Closing an energy window from both sides: 10 electrons in 8 orbitals of the singlet [CH]CF with its C2–F bond stretched to 1.90 Å

The singlet C₂H₃F (SMILES [CH]CF, with its heavy atoms numbered from the left), with its C2–F bond stretched from 1.40 to 1.90 Å. Its heavy atoms lie in the xy plane. Bond lengths in Å: C1–C2 1.42. We keep 10 electrons in 8 atom-centred combinations of RHF/6-31G* orbitals, and freeze the other 14. They are 1 = sp(C1→C2), 2 = sp(C2→C1), 3 = sp(C2→F), 4 = sp(F→C2), 5 = pz(F), 6 = p(F), 7 = sp(C1), 8 = pz(C1).

H = Σ h_pq E_pq + ½ Σ (pq|rs)(E_pq E_rs − δ_qr E_ps), where E_pq = a_p†a_q + b_p†b_q, and a and b annihilate up and down electrons. Our bounds are for this finite model, defined by these rounded integrals, with h_pq = h_qp, (pq|rs) = (qp|rs) = (rs|pq) and all others zero. Repulsion integrals under 4 were replaced by their mean field. All energies are in millihartree.
h11 = −3386, h22 = −3550, h33 = −3577, h44 = −5332, h55 = −5099, h66 = −5101, h77 = −2995, h88 = −3010, h12 = −561, h13 = 62, h14 = −12, h16 = −14, h17 = −141, h23 = −152, h24 = 26, h26 = −20, h27 = 31, h34 = −106, h36 = −9, h37 = 53, h46 = −6, h47 = 32, h58 = 7, h67 = 9
(11|11) = 825, (11|22) = 530, (11|33) = 383, (11|44) = 216, (11|55) = 198, (11|66) = 199, (11|77) = 559, (11|88) = 607, (22|22) = 828, (22|33) = 614, (22|44) = 290, (22|55) = 256, (22|66) = 257, (22|77) = 354, (22|88) = 398, (33|33) = 664, (33|44) = 373, (33|55) = 320, (33|66) = 319, (33|77) = 283, (33|88) = 318, (44|44) = 951, (44|55) = 812, (44|66) = 812, (44|77) = 172, (44|88) = 194, (55|55) = 886, (55|66) = 798, (55|77) = 160, (55|88) = 181, (66|66) = 886, (66|77) = 161, (66|88) = 182, (77|77) = 667, (77|88) = 546, (88|88) = 603
(12|12) = 17, (13|13) = 6, (17|17) = 46, (18|18) = 60, (23|23) = 64, (27|27) = 10, (34|34) = 9, (38|38) = 4, (45|45) = 54, (46|46) = 54, (56|56) = 44, (78|78) = 69
(11|12) = 30, (11|13) = −34, (11|17) = 34, (11|23) = −6, (11|26) = −7, (11|27) = −6, (11|34) = −9, (11|36) = 4, (11|46) = 4, (11|47) = −4, (22|12) = 33, (22|13) = −8, (22|17) = 26, (22|23) = 8, (22|26) = −13, (22|27) = −52, (22|34) = −15, (22|36) = 4, (22|37) = 5, (33|13) = 9, (33|17) = 19, (33|23) = 26, (33|27) = −35, (33|37) = 16, (44|13) = 10, (44|16) = 5, (44|23) = 25, (44|24) = −8, (44|27) = −14, (44|34) = −6, (44|37) = 9, (44|47) = −9, (55|13) = 8, (55|16) = 6, (55|23) = 20, (55|24) = −8, (55|27) = −12, (55|34) = −11, (55|37) = 7, (55|47) = −7, (66|13) = 8, (66|16) = 6, (66|23) = 20, (66|24) = −8, (66|27) = −12, (66|34) = −11, (66|37) = 7, (66|47) = −7, (77|12) = −7, (77|13) = −18, (77|14) = −4, (77|17) = 17, (77|23) = −13, (77|27) = 25, (77|34) = −7, (77|47) = −4, (88|13) = −20, (88|17) = 17, (88|26) = −4, (88|27) = 8, (88|34) = −6
(12|13) = −4, (12|17) = 6, (12|27) = −5, (13|17) = −4, (17|23) = −11, (17|27) = −6, (18|38) = −7, (18|78) = 33, (23|24) = −6, (23|27) = −5, (23|34) = 5, (23|46) = 5, (38|78) = −6

We want a narrow window on the energy E of the lowest singlet. Is the lower bound or the trial state more at fault? The variational 2-RDM (two-electron reduced density matrix) lower bound, or bootstrap, is a semidefinite program. Its unknowns are the one- and two-body moments (expectation values), and it minimizes ⟨H⟩ under conditions that the true state meets. The moments that it finds, the minimizer, need not be those of any state. They can be taken real, and averaged over spin rotations and the changes of orbitals' signs that leave H unchanged. We start with the sum rules ⟨N⟩ = 10, ⟨E_pq N⟩ = 10⟨E_pq⟩ and ⟨S²⟩ = 0, and with ⟨O†O⟩ ≥ 0 for every O that removes two electrons (the P condition), adds two (Q) or moves one (G). At each step we try further conditions, going on to larger ones, up to a limit, if none gains much. We shortlist them by their results, and from that list keep the cheapest that gains at least half as much as the best. We then try some larger trial states, and take the smallest that would gain more than that condition did. As if full CI were out of reach, we allow at most 999 coefficients.

For orbital 1, say, α1 = a1†a1, β1 = b1†b1, α1′ = 1 − α1, n1 = E11, m1 = 2 − n1, q1 = n1 − 1, S1 is its spin, and z1 projects on zero occupation. A configuration lists the number of electrons in each orbital. The upper bound comes from a cheap configuration-interaction (CI) trial state, here CI with a fixed number of electrons in each group of orbitals (2 in {1,2}, 2 in {3,4}, 2 in {5}, 2 in {6}, 2 in {7,8}), at −25346.673. Its main configurations, with their weights rounded down, are 11112220 29.3%, 11022220 24.0%, 02112220 11.9%, 02022220 11.4%, 20112220 10.3%, 20022220 7.3%. We pair the orbitals whose charges are most anticorrelated in the minimizer, and later add configurations in order of their gains in perturbation theory. Numbers are computed in floating point unless they are called proved. Proved bounds are rounded outwards. Unproved energies and gains can be off by 1 in their last digit, as we round them so that they add up. Working uses the printed numbers, an expectation value given without working uses the unrounded moments, and a 0 may be a small number rounded.

Step 1. P, Q and G give −25423.350, which leaves a gap of 76.677. We show a few of the moments, rounded, in units of 10⁻⁴. We mostly pick ones that differ a lot from the trial state's, or that a test below depends on.
moment | meaning | trial state | minimizer
m7 | holes in sp(C1) | 616 | 2231
n8 | electrons in pz(C1) | 616 | 587
z7 | sp(C1) empty | 308 | 221
S3·S7 | spin correlation of sp(C2→F) and sp(C1) | 0 | −942
E37 | an electron from sp(C1) to sp(C2→F) | 0 | −4576
E47 | an electron from sp(C1) to sp(F→C2) | 0 | 2675
E43n8 | an electron from sp(C2→F) to sp(F→C2), times electrons in pz(C1) | 521 | 3
Against the trial state, the minimizer changes the terms of H that move no electrons by +9.95. Among the others, it saves most on moving an electron from sp(C1) to sp(C2→F) (−101.37).

Erdahl's T1 condition is ⟨O†O + OO†⟩ ≥ 0 for any sum O of products of three annihilators. The three-body terms cancel. T2 is like T1, but for products of a creator followed by two annihilators. The negative eigenvalues of the whole T1 matrix, over spin orbitals, add up to −2152 in those units, with most weight on products of the orbitals 123 (6%), 347 (6%), 128 (5%) and 778 (5%). Those of T2 add up to −10942, led by 3†78 (3%), 8†34 (3%), 7†34 (2%) and 4†78 (2%).

To find the numbered tests, we scan thousands of simple inequalities at the minimizer, and pick a few that it breaks, favouring short ones with a large estimated gain.

(1) X = β5′ + α7′ + β7′ − β8 takes integer values, so X(X − 1) ≥ 0.
⟨½X(X − 1)⟩ = ⟨β8 + β5′α7′ + β5′β7′ − β5′β8 + α7′β7′ − α7′β8 − β7′β8⟩ = 294 + 8 + 5 − 17 + 221 − 264 − 259 = −12, which is impossible. The trial state gives 0.

(2) This tests the amplitude for moving an electron from sp(C2→F) to sp(F→C2) with the T2 operators u = b3†a7a8, v = b4†a7a8 and w = b7†a3a8, writing (u,v) for ⟨u†v + vu†⟩.
(u,u) = ⟨β3′α7α8 + β3α7′α8′⟩ = ⟨α8 + β3α7′ − β3α8 − α7′α8⟩ = 294 + 361 − 151 − 259 = 245
(v,v) = ⟨β4′α7α8 + β4α7′α8′⟩ = ⟨α8 + β4α7′ − β4α8 − α7′α8⟩ = 294 + 735 − 179 − 259 = 591
(w,w) = ⟨α3β7′α8 + α3′β7α8′⟩ = ⟨1 − α3 − β7′ − α8 + α3β7′ + α3α8 + β7′α8⟩ = 10000 − 3413 − 1116 − 294 + 361 + 148 + 264 = 5950
(u,v) = ⟨b4†b3α7′ − b4†b3α8⟩ = 413 − 0 = 413
(u,w) = ⟨−a3†b3†b7a7⟩ = −194
(v,w) = ⟨−a3†b4†b7a7⟩ = 141
For O = 16u − 11v + w, (O,O) = 256(245) + 121(591) + 5950 − 352(413) + 32(−194) − 22(141) = −14505, which is impossible. The trial state gives 6952.

T2′ extends T2 by letting each of its two squares add its own single annihilators, on any of the same orbitals, to O. Braces limit O to some orbitals. Three sets in braces give the orbitals for each of O's three factors. We can ask that a few orbitals have a positive reduced density matrix, with only the electron numbers and spins that the other orbitals can complete. Its higher moments are new unknowns, shared with any other condition on those orbitals.
A condition's cost is its number of Lagrange multipliers: one for an equation or inequality, and r(r + 1)/2 for each spin block with r rows, which makes 6304 for P, Q and G. Its least eigenvalue is that of its matrix at the current minimizer, in the moments' units, with a row for each distinct product of operators. Its gain is the rise in the bound when we add it and solve again. A density matrix has a row for each allowed state. Higher moments are chosen to make the least eigenvalue as large as possible, even where kept conditions share them.
To search for good orbitals for a type of condition, we estimate the gains of many choices, solve with up to three of the most promising, and list the best. Other candidates may just take the orbitals of a numbered test. In all we solve with 10 conditions, and list 7.
condition | cost | least eigenvalue | gain
(2) with any coefficients | 6 | −40 | 0.422
(1) for every choice of orbitals | 168 | – | 0.038
density matrices of {3,4,7} and {3,7,8} | 210 | −4.6 | 1.070
T2 on {3,4,7}†{8}{1,3,7} | 216 | −50 | 0.699
T2 on {3,7,8} | 423 | −24 | 0.247
T2′ on {3,7,8} | 606 | −24 | 0.404
density matrix of {3,4,7,8} | 902 | −4.2 | 1.664
We keep the density matrices of {3,4,7} and {3,7,8}, and the gap falls to 75.607.

We can also lower the upper bound. The trial state has 37 coefficients, one for each spin-adapted configuration, and we try some with more.
trial state | coefficients | fall in energy
the same CI with 11122210, 11212210 and 20122210 added | 42 | 19.557
the same CI with 11122210, 11212210, 20122210, 02122210, 20212210, 12012220, 02212210 and 12112210 added | 48 | 57.579
CI with no singly occupied orbital (DOCI) | 56 | −1346.995
CISD (up to two electrons moved from 11112220) | 376 | 56.932
We move to the same CI with 11122210, 11212210 and 20122210 added, at −25366.230, and the gap falls to 56.050.

Step 2.
moment | meaning | trial state | minimizer
m7 | holes in sp(C1) | 838 | 2165
S3·S7 | spin correlation of sp(C2→F) and sp(C1) | −186 | −877
E37 | an electron from sp(C1) to sp(C2→F) | −1539 | −4533
E43 | an electron from sp(C2→F) to sp(F→C2) | 8278 | 7678
E43q1 | an electron from sp(C2→F) to sp(F→C2), times excess electrons in sp(C1→C2) | −381 | −162

The negative eigenvalues of T1 add up to −1486, led by 123 (8%), 128 (6%), 278 (6%) and 178 (5%). Those of T2 add up to −6688, led by 3†78 (3%), 7†12 (3%), 4†12 (2%) and 7†13 (2%).

(3) This tests the amplitude for moving an electron from sp(C2→F) to sp(F→C2) with the T2 operators u = b4†a1a2, v = b3†a1a2 and w = b4†a2a7.
(u,u) = ⟨α1α2β4′ + α1′α2′β4⟩ = ⟨β4 + α1α2 − α1β4 − α2β4⟩ = 0
(v,v) = ⟨α1α2β3′ + α1′α2′β3⟩ = ⟨β3 + α1α2 − α1β3 − α2β3⟩ = 46
(w,w) = ⟨α2β4′α7 + α2′β4α7′⟩ = ⟨α2 − α2β4 − α2α7′ + β4α7′⟩ = 1483
(u,v) = ⟨b4†b3 − b4†b3α1 − b4†b3α2⟩ = −23
(u,w) = ⟨−a1†a7α2 + a1†a7β4⟩ = 56
(v,w) = ⟨a1†b4†b3a7⟩ = 86
For O = 14u + 7v − w, (O,O) = 196(0) + 49(46) + 1483 + 196(−23) − 28(56) − 14(86) = −3543, which is impossible. The trial state gives 1509. Mixing in 3543/5052 ≈ 70% of the trial state would repair it, so alone it can close at most that much of the gap.

(4) This tests the amplitude for moving an electron from sp(C2→F) to sp(F→C2) with the T1 operators u = a1a2a3, v = a1a2a4 and w = a2a3a7.
(u,u) = ⟨α1α2α3 + α1′α2′α3′⟩ = ⟨1 − α1 − α2 − α3 + α1α2 + α1α3 + α2α3⟩ = 5
(v,v) = ⟨α1α2α4 + α1′α2′α4′⟩ = ⟨1 − α1 − α2 − α4 + α1α2 + α1α4 + α2α4⟩ = 35
(w,w) = ⟨α2α3α7 + α2′α3′α7′⟩ = ⟨α7′ + α2α3 − α2α7′ − α3α7′⟩ = 1325
(u,v) = ⟨−a4†a3 + a4†a3α1 + a4†a3α2⟩ = 22
(u,w) = ⟨−a1†a7 + a1†a7α2 + a1†a7α3⟩ = −84
(v,w) = ⟨−a1†a4†a7a3⟩ = 53
For O = 11u − 6v + w, (O,O) = 121(5) + 36(35) + 1325 − 132(22) + 22(−84) − 12(53) = −2198, which is impossible. The trial state gives 1493.

Doublet or quartet limits O to that spin.
We solve with 11 conditions, and list 8.
condition | cost | least eigenvalue | gain
(3) alone | 1 | – | 0.085
T2 on {3,4}†{2}{1,7} | 46 | −17 | 0.118
T1 on {2}{1,7}{3,4} | 46 | −28 | 0.313
quartet T2 on {1,2,3,7} | 300 | −34 | 1.017
density matrices of {1,2,3}, {1,2,4} and {1,2,7} | 315 | −3.0 | 1.050
T2 on {1,2,7} | 423 | −20 | 0.218
density matrix of {3,4,7,8} | 902 | −0.95 | 0.594
T2 on {1,2,3,4,7}†{1,3}{2,7} | 1030 | −34 | 0.912
We keep quartet T2 on {1,2,3,7}, and the gap falls to 55.033.

trial state | coefficients | fall in energy
CISD (up to two electrons moved from 11112220) | 376 | 37.375
multireference CISD (up to two electrons moved from 11112220 or 11022220) | 422 | 39.614
multireference CISD (up to two electrons moved from 11112220, 11022220 or 02022220) | 447 | 41.039
CISDT (up to three electrons moved from 11112220) | 876 | 44.127
We move to CISD (up to two electrons moved from 11112220), at −25403.605, and the gap falls to 17.658.

Step 3.
moment | meaning | trial state | minimizer
n8 | electrons in pz(C1) | 17 | 580
m7n8 | holes in sp(C1) times electrons in pz(C1) | 22 | 993
E87² | a pair from sp(C1) to pz(C1) | −193 | −2618
E43m7 | an electron from sp(C2→F) to sp(F→C2), times holes in sp(C1) | 701 | 1053
E12E37 | electrons from sp(C2→C1) to sp(C1→C2) and from sp(C1) to sp(C2→F) | −4763 | −5221
Against the trial state, the minimizer changes the terms of H that move no electrons by +2.77. Among the others, it saves most on moving a pair from sp(C1) to pz(C1) (−16.73), then an electron from sp(C1) to sp(C2→F) (−5.36).

The negative eigenvalues of T1 add up to −1581, led by 123 (7%), 127 (6%), 278 (5%) and 128 (4%). Those of T2 add up to −7037, led by 3†78 (3%), 7†34 (2%), 4†12 (2%) and 7†13 (2%).

(5) This tests the amplitude for moving an electron from sp(C2→F) to sp(F→C2) with the T2 operators u = b3†a7a8, v = b4†a7a8 and w = b3†a4a8.
(u,u) = ⟨β3′α7α8 + β3α7′α8′⟩ = ⟨α8 + β3α7′ − β3α8 − α7′α8⟩ = 290 + 340 − 118 − 247 = 265
(v,v) = ⟨β4′α7α8 + β4α7′α8′⟩ = ⟨α8 + β4α7′ − β4α8 − α7′α8⟩ = 290 + 743 − 202 − 247 = 584
(w,w) = ⟨β3′α4α8 + β3α4′α8′⟩ = ⟨β3 − β3α4 − β3α8 + α4α8⟩ = 3386 − 2939 − 118 + 185 = 514
(u,v) = ⟨b4†b3α7′ − b4†b3α8⟩ = 454 − 59 = 395
(u,w) = ⟨−a4†a7β3 + a4†a7α8⟩ = −265 + (−22) = −287
(v,w) = ⟨−a4†b4†b3a7⟩ = −312
For O = 4u − 2v + w, (O,O) = 16(265) + 4(584) + 514 − 16(395) + 8(−287) − 4(−312) = −278, which is impossible. The trial state gives 344.

(6) This tests the amplitude for moving two electrons from sp(C2→C1) and sp(C1) to sp(C1→C2) and sp(C2→F) with the T1 operators u = a2b7a8, v = a1a2b8 and w = a1b3a8.
(u,u) = ⟨α2β7α8 + α2′β7′α8′⟩ = ⟨β7′ − α2β7′ + α2α8 − β7′α8⟩ = 522
(v,v) = ⟨α1α2β8 + α1′α2′β8′⟩ = ⟨1 − α1 − α2 − β8 + α1α2 + α1β8 + α2β8⟩ = 18
(w,w) = ⟨α1β3α8 + α1′β3′α8′⟩ = ⟨1 − α1 − β3 − α8 + α1β3 + α1α8 + β3α8⟩ = 3494
(u,v) = ⟨a1†b8†b7a8⟩ = −23
(u,w) = ⟨a1†b3†b7a2⟩ = −1346
(v,w) = ⟨−a8†b3†b8a2⟩ = 3
For O = 8u + 6v + 3w, (O,O) = 64(522) + 36(18) + 9(3494) + 96(−23) + 48(−1346) + 36(3) = −1206, which is impossible. The trial state gives 2308. So alone it can close at most 1206/3514 ≈ 34% of the gap.

We solve with 11 conditions, and list 8.
condition | cost | least eigenvalue | gain
(6) alone | 1 | – | 0.101
(5) with any coefficients | 6 | −14 | 0.086
(6) with any coefficients | 6 | −11 | 0.108
quartet T2 on {2,3,4,7} | 300 | −24 | 0.257
density matrices of {1,2,3}, {1,2,4} and {1,2,7} | 315 | −1.3 | 0.654
T2 on {3,4,7}†{8}{1,2,3,7} | 378 | −29 | 0.317
density matrices of {1,2,3}, {1,2,4}, {1,2,5} and {1,7,8} | 420 | −1.7 | 0.488
T2 on {1,2,4} | 423 | −7.0 | 0.021
We keep the density matrices of {1,2,3}, {1,2,4} and {1,2,7}, and the gap falls to 17.004.

trial state | coefficients | fall in energy
the same CI with 20222200, 11022202, 20112202, 02112202, 22022200, 02222200, 01022212 and 02022202 added | 384 | 7.386
multireference CISD (up to two electrons moved from 11112220 or 11022220) | 422 | 2.239
multireference CISD (up to two electrons moved from 11112220, 11022220 or 02022220) | 447 | 3.664
CISDT (up to three electrons moved from 11112220) | 876 | 6.752
We move to the same CI with 20222200, 11022202, 20112202, 02112202, 22022200, 02222200, 01022212 and 02022202 added, at −25410.991, and the gap falls to 9.618.

Step 4.
moment | meaning | trial state | minimizer
n8 | electrons in pz(C1) | 191 | 582
m7n8 | holes in sp(C1) times electrons in pz(C1) | 375 | 1009
S1·S3 | spin correlation of sp(C1→C2) and sp(C2→F) | −77 | −145
E87² | a pair from sp(C1) to pz(C1) | −1658 | −2649
E12E37 | electrons from sp(C2→C1) to sp(C1→C2) and from sp(C1) to sp(C2→F) | −4973 | −5216

The negative eigenvalues of T1 add up to −1312, led by 123 (6%), 127 (6%), 278 (5%) and 124 (5%). Those of T2 add up to −5980, led by 3†78 (3%), 7†34 (2%), 4†78 (2%) and 7†13 (2%).

(7) This tests the amplitude for moving two electrons from sp(C2→C1) and sp(C1) to sp(C1→C2) and sp(C2→F) with the T1 operators u = a1a3a4, v = a2a4a7 and w = a3a6a7.
(u,u) = ⟨α1α3α4 + α1′α3′α4′⟩ = ⟨1 − α1 − α3 − α4 + α1α3 + α1α4 + α3α4⟩ = 475
(v,v) = ⟨α2α4α7 + α2′α4′α7′⟩ = ⟨α7′ + α2α4 − α2α7′ − α4α7′⟩ = 3395
(w,w) = ⟨α3α6α7 + α3′α6′α7′⟩ = ⟨α3 − α3α6′ − α3α7′ + α6′α7′⟩ = 2464
(u,v) = ⟨−a1†a3†a7a2⟩ = 1272
(u,w) = ⟨−a1†a4†a7a6⟩ = 59
(v,w) = ⟨a2†a4†a6a3⟩ = −169
For O = 16u − 6v − w, (O,O) = 256(475) + 36(3395) + 2464 − 192(1272) − 32(59) + 12(−169) = −1856, which is impossible. The trial state gives 2180. So alone it can close at most 1856/4036 ≈ 46% of the gap.

We solve with 10 conditions, and list 7.
condition | cost | least eigenvalue | gain
(7) alone | 1 | – | 0.042
(7) with any coefficients | 6 | −6.4 | 0.050
T2′ on {1,2} | 81 | 11 | 0.000
density matrices of {1,2,3}, {1,2,4}, {1,2,5} and {1,7,8} | 420 | −1.9 | 0.176
T2 on {1,2,3,4,7}†{8}{1,3,7} | 585 | −30 | 0.291
quartet T2 on {1,2,3,4,7} | 1275 | −40 | 1.069
density matrices of {1,3,7,8} and {2,3,4,7} | 1804 | −1.2 | 2.613
We keep the density matrices of {1,3,7,8} and {2,3,4,7}, and the gap falls to 7.005.

trial state | coefficients | fall in energy
the same CI with 20022202, 11202202 and 00022222 added | 387 | 2.867
the same CI with 20022202, 11202202, 00022222, 10022212, 00122212, 02202202, 20202202 and 00212212 added | 392 | 3.436
CI with at most two singly occupied orbitals | 476 | −315.707
We move to the same CI with 20022202, 11202202 and 00022222 added, at −25413.858, and the gap falls to 4.138.

Step 5.
moment | meaning | trial state | minimizer
m7 | holes in sp(C1) | 1931 | 2083
n8 | electrons in pz(C1) | 366 | 515
S1·S3 | spin correlation of sp(C1→C2) and sp(C2→F) | −76 | −114
E37 | an electron from sp(C1) to sp(C2→F) | −4398 | −4441
E87² | a pair from sp(C1) to pz(C1) | −2420 | −2595
Against the trial state, the minimizer changes the terms of H that move no electrons by +0.13. Among the others, it saves most on moving a pair from sp(C1) to pz(C1) (−1.21), then an electron from sp(C1) to sp(C2→F) (−0.90), then a pair from sp(C1→C2) to pz(C1) (−0.77).

The negative eigenvalues of T1 add up to −746, led by 123 (10%), 127 (8%), 278 (7%) and 128 (6%). Those of T2 add up to −3079, led by 4†12 (3%), 3†78 (2%), 7†12 (2%) and 8†12 (2%).

We solve with 8 conditions, and list 5.
condition | cost | least eigenvalue | gain
density matrices of {1,2,5}, {1,2,6}, {1,2,8} and {1,3,4} | 420 | −0.17 | 0.126
T2′ on {1,2,3} | 606 | 5.5 | 0.000
density matrix of {1,2,3,7} | 902 | −0.38 | 0.990
quartet T2 on {1,2,3,6,7} | 1275 | −11 | 0.471
quartet T2 on {1,2,3,4,7} | 1275 | −24 | 0.487
We keep the density matrix of {1,2,3,7}, and the gap falls to 3.148.

trial state | coefficients | fall in energy
the same CI with 20202202, 02202202 and 00122212 added | 390 | 0.498
the same CI with 20202202, 02202202, 00122212, 00212212, 02021221, 12022102, 12012202 and 10022212 added | 395 | 0.673
The condition gained more, so the trial state stays.

Step 6.
moment | meaning | trial state | minimizer
m7 | holes in sp(C1) | 1931 | 2052
n8 | electrons in pz(C1) | 366 | 493
S1·S3 | spin correlation of sp(C1→C2) and sp(C2→F) | −76 | −110
E37 | an electron from sp(C1) to sp(C2→F) | −4398 | −4436
E87² | a pair from sp(C1) to pz(C1) | −2420 | −2584

The negative eigenvalues of T1 add up to −371, led by 127 (9%), 128 (9%), 123 (9%) and 278 (6%). Those of T2 add up to −1696, led by 3†12 (3%), 4†12 (3%), 1†34 (3%) and 1†12 (2%).

We solve with 14 conditions, and list 9.
condition | cost | least eigenvalue | gain
density matrices of {1,2,5}, {1,2,6}, {1,2,8} and {1,3,4} | 420 | −0.20 | 0.064
density matrix of {1,2,3,4} | 902 | −0.42 | 0.359
quartet T2 on {1,2,3,4,7} | 1275 | −10 | 0.132
quartet T2 on {1,2,3,6,7} | 1275 | −8.3 | 0.366
quartet T2 on {1,2,3,4,6}†{1,3,4,6,7}{2,3,4,6,7} | 2850 | −14 | 0.716
T2 on {1,2,3,4,6,7}†{1,4}{2,3,7} | 3294 | −9.9 | 0.104
T1 on {2,3,4,7,8}{1,2,4,6,7,8}{1,3,4,6,7,8} | 6735 | −19 | 0.983
T1 on {1,2,3,4,6,7,8} | 6958 | −19 | 0.993
T2 on {1,2,4,6,7}†{1,2,3,4}{2,3,4,7} | 7945 | −13 | 0.393
We keep quartet T2 on {1,2,3,4,6}†{1,3,4,6,7}{2,3,4,6,7}, and the gap falls to 2.432.

trial state | coefficients | fall in energy
the same CI with 20202202, 02202202 and 00122212 added | 390 | 0.498
the same CI with 20202202, 02202202, 00122212, 00212212, 02021221, 12022102, 12012202 and 10022212 added | 395 | 0.673
The condition gained more, so the trial state stays.

We stop here, at our limit of six steps.

These six additions cost 6381. Leaving out each addition in turn would lose 0.000, 0.000, 0.000, 1.907, 0.855 and 0.716. So the density matrices of {1,2,3}, {1,2,4} and {1,2,7}, for one, could now be dropped. For comparison, with the last trial state, P, Q and G would leave 3.423 with all of T1 at a cost of 15792, or 1.260 with all of T2′ at a cost of 164856.

For the conditions that we kept, the Lagrange multipliers write H as a constant plus terms with nonnegative expectation values (a sum-of-squares certificate, too long to print). Rounding them and the trial state, checking in exact arithmetic and rounding the result outwards proves −25416.291 ≤ E ≤ −25413.857.
Evaluating the certificate in the trial state shows where the remaining gap is, rounded so as to add up: 0.247 in P, 0.635 in Q, 0.781 in G, 0.002 in the density matrices of {3,4,7} and {3,7,8}, 0.273 in the density matrices of {1,3,7,8} and {2,3,4,7}, 0.180 in the density matrix of {1,2,3,7} and 0.314 in quartet T2 on {1,2,3,4,6}†{1,3,4,6,7}{2,3,4,6,7}. The other conditions have under 0.001 each. Full CI, which is affordable here, gives −25415.010, so 1.152 of the gap is the trial state's own error.